Gap of an Ising-like XXZ ferromagnet on the Lieb lattice

Spins ½ sit on the Lieb lattice (each corner site has 4 neighbours; each edge site has 2 neighbours). H sums a term h over the bonds: P + (2/3)Q, where P projects on |↑↑⟩ − |↓↓⟩ and Q on the singlet. Bound the least nonzero level Δ in the limit of large tori.

All bounds are rounded outwards (lower ones down, upper ones up). The percentage width comes from the printed bounds.

In Pauli matrices, h = 5/12 − (5/12)XX′ + (1/12)YY′ + (1/12)ZZ′. The two uniform products of |↑⟩ ± |↓⟩ have zero energy, and overlap by 0 per site.

Upper bounds. Call one ground state's spin 0 and the orthogonal spin 1. Then h gives 01 the energy 5/6, with amplitude 1/6 for 01 ↔ 10. Waves of a few flips become orthogonal to both ground states on large tori. One flip spread evenly over all sites costs 8/3 × 1 = 8/3. The normalized uniform waves of one flip on corner sites and one flip on edge sites have the matrix [[10/3,√2/3], [√2/3,5/3]], whose lowest level gives Δ ≤ 1.54258. The best one-flip Bloch wave found gives Δ ≤ 1.54258.

Lower bounds come from H² ≥ γH. In H², products of disjoint bonds are ≥ 0, and adjacent ones obey {h,h′} ≥ −c(h + h′), with c set by the worse parity sector of three spins:
on ↑↑↑, ↓↓↑, ↓↑↓, ↑↓↓: h + h′ = [[6,−3,0,−3], [−3,5,−2,0], [0,−2,4,−2], [−3,0,−2,5]]/6, {h,h′} = [[18,−15,12,−15], [−15,12,−10,13], [12,−10,8,−10], [−15,13,−10,12]]/36, c = 1/30
Also (2/3)h ≤ h² ≤ h. So each bond is left with γ = 2/3 − 4 × 1/30, and Δ ≥ 8/15.

Knabe's argument squares the star of bonds at each site, which counts each adjacent pair once and each h² twice. The star of 4 at corner sites has gap (25 − √241)/12 ≥ 0.789 and the star of 2 at edge sites has gap (15 − √33)/12 ≥ 0.771. Then each bond is left with γ = 0.789 + 0.771 − 1, and Δ ≥ 14/25.
The octagons of bonds have gap ≥ 1.333. Square each instead, with weight 1/2 so that no product is overcounted, correct the count of h², and pay c for the adjacent pairs left over. Then each bond is left with γ = 1 × 1.333 − 2 × 1/30, and Δ ≥ 1.26.

A semidefinite program instead splits H² − γH, sharing out its nearby products and each P and Q among clusters so that every cluster's operator is ≥ 0:
clusters added | shapes so far | unknown weights | Δ ≥ | seconds
three connected sites | 2 | 4 | 0.733 | 0.01
a site with its neighbours and all their mutual bonds | 3 | 7 | 0.791 | 0.03
loops of 8 sites | 4 | 15 | 1.516 | 0.4
all connected sets of 4 | 6 | 27 | 1.517 | 0.6
all connected sets of 5 | 11 | 69 | 1.54256 | 0.7
Without the products of disjoint bonds, the last row would give 0.793.

So 1.54256 ≤ Δ ≤ 1.54258, a width of 0.0013% of the upper bound.